The electric field gradient at O7 in furfural from energy bounds alone

Furfural, C₅H₄O₂, has the SMILES O=Cc1ccco1, whose order numbers its heavy atoms. It is held planar, with these (y, z) in Å: O1 (0.30, 2.90), C2 (−0.52, 2.00), C3 (−0.17, 0.59), C4 (1.03, −0.08), C5 (0.72, −1.47), C6 (−0.64, −1.55), O7 (−1.20, −0.32). Hydrogens lie on the outer bisectors, with C–H = 1.09 Å. Ĥ is the Coulomb Hamiltonian of 8 π electrons (42 more are frozen) in 7 orbitals: π₁² π₂² π₃² π₄² of Hartree–Fock (RHF) in cc-pVDZ, and the 3 virtual π combinations closest to the STO-3G space. Its rounded integrals define a finite-basis problem, not the continuum one. Energies are in mEh, with totals counted from E(RHF) = −341.377 Eh. The Fock levels are π₁ −659 (58% on O7), π₂ −530 (55% on O1), π₃ −415 (36% on C5), π₄ −335 (35% on C3), π₅ 156 (25% on C2), π₆ 291 (33% on C5) and π₇ 376 (28% each on C3 and C4). Percentages are uncertified weights of orbitals on atoms and, below, of vectors in excitations i → a of the RHF determinant (only the largest are listed).

ψ is the lowest of 490 ¹A′ states (in Cs), and A is the electric field gradient at O7, Σq(3x² − r²)/r⁵ over all other charges q, about that nucleus (in a.u.). Operators are projected on these states. Enclose ⟨A⟩ in ψ from the concavity of the lowest energy of Ĥ + λA, using a sharp floor under the second level and these trial states, found anew at each λ in fixed orbitals: configuration interaction truncated by excitation rank. Bounds are rounded outwards. Widths are taken from the printed bounds; other table entries, intermediate steps and diagnostics use unrounded values.

As exceptions, the worked example's bounds on ⟨A⟩, its δ, each λ* and ratios quoted in the text come from the printed numbers. The Ritz bound U is rounded up, and Temple's L down.

Shell by shell, RHF gives 4.946 (nuclei and frozen electrons) − 2×1.953 (π₁) − 2×0.149 (π₂) − 2×0.843 (π₃) + 2×0.013 (π₄) ≈ −0.92. A's spectrum lies between A₋ = −2.76 and A₊ = 5.06. With ψ as a trial state, the lowest ¹A′ level of Ĥ + λ(A + 0.9) obeys E₀(λ) ≤ E₀(0) + λ(⟨A⟩ + 0.9). So ⟨A⟩ is enclosed by a Ritz bound U ≥ E₀(0) and Temple's L = E − σ²/(β − E) ≤ E₀(±λ), where E and σ are a trial state's mean energy and spread. β is the second level (at λ = 0, 25% π₃ → π₅) rounded down, and is proved by an untimed Cholesky factorization after lifting the lowest state. λ is in mEh per a.u.

CISDT (255 functions) has U = −73.3. At λ = 50, L = −95.91 − 82.341²/(186 + 95.91) ≈ −120.0, so ⟨A⟩ ≥ −0.9 + (−120.0 + 73.3)/50 ≈ −1.9. At λ = −50, L = −98.52 − 75.307²/(194 + 98.52) ≈ −118.0, so ⟨A⟩ ≤ −0.9 + (−73.3 + 118.0)/50 ≈ 0.0.
λ | E | σ | β | L | ⟨A⟩
−200 | −485.7 | 80.5 | −174 | −506.6 | ≤ 1.3
−100 | −180.3 | 66.1 | 124 | −194.7 | ≤ 0.4
−50 | −98.5 | 75.3 | 194 | −118.0 | ≤ 0.0
−20 | −76.8 | 78.6 | 213 | −98.2 | ≤ 0.4
−10 | −74.0 | 79.3 | 215 | −95.8 | ≤ 1.4
0 | −73.4 | 79.8 | 215 | −95.5 | –
10 | −74.7 | 80.3 | 213 | −97.1 | ≥ −3.3
20 | −77.8 | 80.7 | 209 | −100.5 | ≥ −2.3
50 | −95.9 | 82.3 | 186 | −120.0 | ≥ −1.9
100 | −147.2 | 87.1 | 126 | −175.0 | ≥ −2.0
200 | −288.4 | 102 | −28 | −328.7 | ≥ −2.2

Summed over excited states, the uncertified curvature −E₀″(0) is χ = 2×0.589²/293 (25% π₃ → π₅) + 2×0.636²/423 (32% π₃ → π₅) + 2×0.815²/465 (20% π₄ → π₆) + 2×1.08²/500 (45% π₃ → π₆) + … ≈ 0.0194. If the uncertainty δ = U − L(0) = 22.2 and χ stayed constant, ±λ would give a width of 2δ/λ + χλ, which is least, 1.9, at λ* = √(44.4/0.0194) ≈ 48. Of the actual 1.9, rounding aside, about 52% comes from curvature, 39% from the errors of L and the rest from the error of U.

For each trial space, trying round λ in a range set by λ*, the excitation gap and A's spread, and with the width in units of 0.0299, the distance from RHF's −0.9156 to the uncertified true −0.9455:
trial | dimension | ms each | δ | λ* | best λ tried | lower | upper | width
RHF | 1 | <0.1 | 300 | 180 | ±50 | A₋ | A₊ | 260
CISD | 91 | 0.7 | 24 | 50 | ±50 | −2.1 | 0.3 | 80
CISDT | 255 | 3 | 22 | 48 | ±50 | −1.9 | 0.0 | 64
CISDTQ | 420 | 10 | 0.58 | 7.7 | ±10 | −1.11 | −0.78 | 11
CISDTQ5 | 480 | 24 | 0.44 | 6.7 | ±5 | −1.09 | −0.81 | 9.4

From CISDT to CISDTQ5, δ shrinks 50-fold and the width 6.8-fold. Every interval contains the RHF value, −0.916, so the direction of the correlation shift is not decided. ⟨A⟩ is negative, as CISDTQ is the first to prove. Of the uncertified shift, −0.0299, changes of occupation (chiefly π₂ −0.061, π₃ −0.045, π₄ −0.080, π₅ +0.095 and π₆ +0.058) supply 0.0020. The other −0.0319 is off-diagonal, A_pq times the density matrix, with its largest terms from π₁–π₃ (2×1.29×(−0.0110) ≈ −0.028), π₃–π₆ (2×0.566×(−0.0161) ≈ −0.018) and π₂–π₅ (2×0.268×(−0.0303) ≈ −0.016).

Varying C2–C3 (moving its two sides rigidly), with new orbitals but λ kept near its best value above, CISDTQ5 gives:
C2–C3 | RHF value | β − U | δ | λ | lower | upper
1.30 Å | −0.902 | 277 | 0.39 | ±5 | −1.06 | −0.80
1.45 Å | −0.916 | 292 | 0.44 | ±5 | −1.09 | −0.81
1.60 Å | −0.928 | 304 | 0.47 | 10, −5 | −1.11 | −0.81
1.70 Å | −0.935 | 308 | 0.48 | 10, −5 | −1.12 | −0.82